Four particles on a line with contact forces, of masses 3, 2, 2 and 3

In the 1D continuum (ħ = 1), four particles with masses 3, 2, 2 and 3 have
H = p₁²/6 + p₂²/4 + p₃²/4 + p₄²/6 − 4δ(x₁₂) − δ(x₁₃) − 3δ(x₁₄) − 4δ(x₂₃) − 3δ(x₂₄) − 3δ(x₃₄).
E is the bottom of the spectrum at zero total momentum, with no exchange symmetry imposed. Here xᵢⱼ = xᵢ − xⱼ.

Final and intermediate bounds are rounded outwards (lower ones down, upper ones up). Percentage gaps come from the printed bounds.

1. Pairs. If the momentum k is conjugate to a separation x, the lowest level of ak² − gδ(x) is −g²/(4a). A sum of such terms is at least the sum of their minima, and repulsions can be dropped. If each particle splits its kinetic energy equally among its pairs, they get a = 5/36, 5/36, 1/9, 1/6, 5/36, 5/36, and E ≥ −(16/(5/36) + 1/(5/36) + 9/(1/9) + 16/(1/6) + 2·9/(5/36))/4 = −107.25.

2. Local energy. The kinks of ψ = exp(−0.1(48|x₁₂| + 12|x₁₃| + 45|x₁₄| + 40|x₂₃| + 36|x₂₄| + 36|x₃₄|)) cancel every δ. With the particles in a given order, ψ decays along each gap at a rate that sums the coefficients across it. Let Q = Σ (change of rate at a particle)²/(its mass). With rates in units of 0.1, Hψ/ψ = −0.005Q. Up to symmetry the orders are
1234: rates 105, 133, 117; Q = 105²/3 + 28²/2 + 16²/2 + 117²/3 = 8758
1243: rates 105, 133, 88; Q = 105²/3 + 28²/2 + 45²/3 + 88²/2 = 8614
1324: rates 105, 169, 117; Q = 105²/3 + 64²/2 + 52²/2 + 117²/3 = 11638
1342: rates 105, 169, 124; Q = 105²/3 + 64²/2 + 45²/3 + 124²/2 = 14086
1423: rates 105, 132, 88; Q = 105²/3 + 27²/3 + 44²/2 + 88²/2 = 8758
1432: rates 105, 132, 124; Q = 105²/3 + 27²/3 + 8²/2 + 124²/2 = 11638
2134: rates 124, 133, 117; Q = 124²/2 + 9²/3 + 16²/2 + 117²/3 = 12406
2143: rates 124, 133, 88; Q = 124²/2 + 9²/3 + 45²/3 + 88²/2 = 12262
2314: rates 124, 132, 117; Q = 124²/2 + 8²/2 + 15²/3 + 117²/3 = 12358
2413: rates 124, 169, 88; Q = 124²/2 + 45²/3 + 81²/3 + 88²/2 = 14422
3124: rates 88, 169, 117; Q = 88²/2 + 81²/3 + 52²/2 + 117²/3 = 11974
3214: rates 88, 132, 117; Q = 88²/2 + 44²/2 + 15²/3 + 117²/3 = 9478
By Barta's inequality the worst order, 2413, gives E ≥ −0.005·14422 = −72.11.

3. The same ψ as a trial state. An order's weight is its relative multiplicity (1 unless marked) over the product of its rates:
Σ weights = 1/1633905 + 1/1228920 + 1/2076165 + 1/2200380 + 1/1219680 + 1/1718640 + 1/1929564 + 1/1451296 + 1/1915056 + 1/1844128 + 1/1740024 + 1/1359072 ≤ 0.0000073459,
Σ weights·Q = 8758/1633905 + 8614/1228920 + 11638/2076165 + 14086/2200380 + 8758/1219680 + 11638/1718640 + 12406/1929564 + 12262/1451296 + 12358/1915056 + 14422/1844128 + 11974/1740024 + 9478/1359072 ≥ 0.081336,
so E ≤ −0.005·0.081336/0.0000073459 ≤ −55.36.

Result: −72.11 ≤ E ≤ −55.36. Relative to the trial state's total binding, 55.36, the gaps are 93.7% (equal shares) and 30.3% (local energy). Orders equivalent to 2413 hold 7.4% of ψ², and those equivalent to 1423, with the largest weight, hold 11.2%.

The same argument bounds each pair of fragments. Their largest Q add up to one of these values, each shown for one split:
234 and 1: 76²/2 + 76²/2 = 5776
134 and 2: 48²/2 + 33²/3 + 81²/3 = 3702
124 and 3: 93²/3 + 9²/3 + 84²/2 = 6438
123 and 4: 88²/2 + 36²/3 + 52²/2 = 5656
34 and 12: 36²/2 + 36²/3 + 48²/3 + 48²/2 = 3000
24 and 13: 36²/2 + 36²/3 + 12²/3 + 12²/2 = 1200
23 and 14: 40²/2 + 40²/2 + 45²/3 + 45²/3 = 2950
So the break-up threshold is at least −0.005·6438 = −32.19, and the cluster is bound by at least 23.17.

Second case. Four particles with masses 2, 2, 3 and 3 have
H = p₁²/4 + p₂²/4 + p₃²/6 + p₄²/6 − 3δ(x₁₂) − δ(x₁₃) − 3δ(x₁₄) − 2δ(x₂₃) − 4δ(x₂₄).

1. Pairs. If each particle splits its kinetic energy equally among its attractive pairs, they get a = 1/6, 1/6, 1/6, 1/6, 1/6, and E ≥ −(2·9/(1/6) + 1/(1/6) + 4/(1/6) + 16/(1/6))/4 = −58.5.

2. Local energy. The kinks of ψ = exp(−0.6(5|x₁₂| + 2|x₁₃| + 6|x₁₄| + 4|x₂₃| + 8|x₂₄|)) cancel every δ. With rates in units of 0.6, Hψ/ψ = −0.18Q. Up to symmetry the orders are
1234: rates 13, 20, 14; Q = 13²/2 + 7²/2 + 6²/3 + 14²/3 = 559/3
1243: rates 13, 20, 6; Q = 13²/2 + 7²/2 + 14²/3 + 6²/3 = 559/3
1324: rates 13, 15, 14; Q = 13²/2 + 2²/3 + 1²/2 + 14²/3 = 455/3
1342: rates 13, 15, 17; Q = 13²/2 + 2²/3 + 2²/3 + 17²/2 = 695/3
1423: rates 13, 15, 6; Q = 13²/2 + 2²/3 + 9²/2 + 6²/3 = 415/3
1432: rates 13, 15, 17; Q = 13²/2 + 2²/3 + 2²/3 + 17²/2 = 695/3
2134: rates 17, 20, 14; Q = 17²/2 + 3²/2 + 6²/3 + 14²/3 = 679/3
2143: rates 17, 20, 6; Q = 17²/2 + 3²/2 + 14²/3 + 6²/3 = 679/3
2314: rates 17, 15, 14; Q = 17²/2 + 2²/3 + 1²/2 + 14²/3 = 635/3
2413: rates 17, 15, 6; Q = 17²/2 + 2²/3 + 9²/2 + 6²/3 = 595/3
3124: rates 6, 15, 14; Q = 6²/3 + 9²/2 + 1²/2 + 14²/3 = 355/3
3214: rates 6, 15, 14; Q = 6²/3 + 9²/2 + 1²/2 + 14²/3 = 355/3
By Barta's inequality a worst order, 1342, gives E ≥ −0.18·(695/3) = −41.7.

3. The same ψ as a trial state.
Σ weights = 1/3640 + 1/1560 + 1/2730 + 1/3315 + 1/1170 + 1/3315 + 1/4760 + 1/2040 + 1/3570 + 1/1530 + 1/1260 + 1/1260 = 83/13923 ≤ 0.0059614,
Σ weights·Q = (559/3)/3640 + (559/3)/1560 + (455/3)/2730 + (695/3)/3315 + (415/3)/1170 + (695/3)/3315 + (679/3)/4760 + (679/3)/2040 + (635/3)/3570 + (595/3)/1530 + (355/3)/1260 + (355/3)/1260 = 6083/5967 ≥ 1.0194,
so E ≤ −0.18·1.0194/0.0059614 ≤ −30.78.

Result: −41.7 ≤ E ≤ −30.78. Relative to the trial state's total binding, 30.78, the gaps are 90.1% (equal shares) and 35.5% (local energy). Orders equivalent to 1342 hold 5.1% of ψ², and those equivalent to 1423, with the largest weight, hold 14.3%.

The same argument bounds each pair of fragments. Their largest Q add up to one of these values, each shown for one split:
234 and 1: 12²/2 + 4²/3 + 8²/3 = 296/3
134 and 2: 8²/2 + 2²/3 + 6²/3 = 136/3
124 and 3: 13²/2 + 1²/2 + 14²/3 = 451/3
123 and 4: 7²/2 + 2²/3 + 9²/2 = 199/3
34 and 12: 5²/2 + 5²/2 = 25
24 and 13: 8²/2 + 8²/3 + 2²/2 + 2²/3 = 170/3
23 and 14: 4²/2 + 4²/3 + 6²/2 + 6²/3 = 130/3
So the break-up threshold is at least −0.18·(451/3) = −27.06, and the cluster is bound by at least 3.72.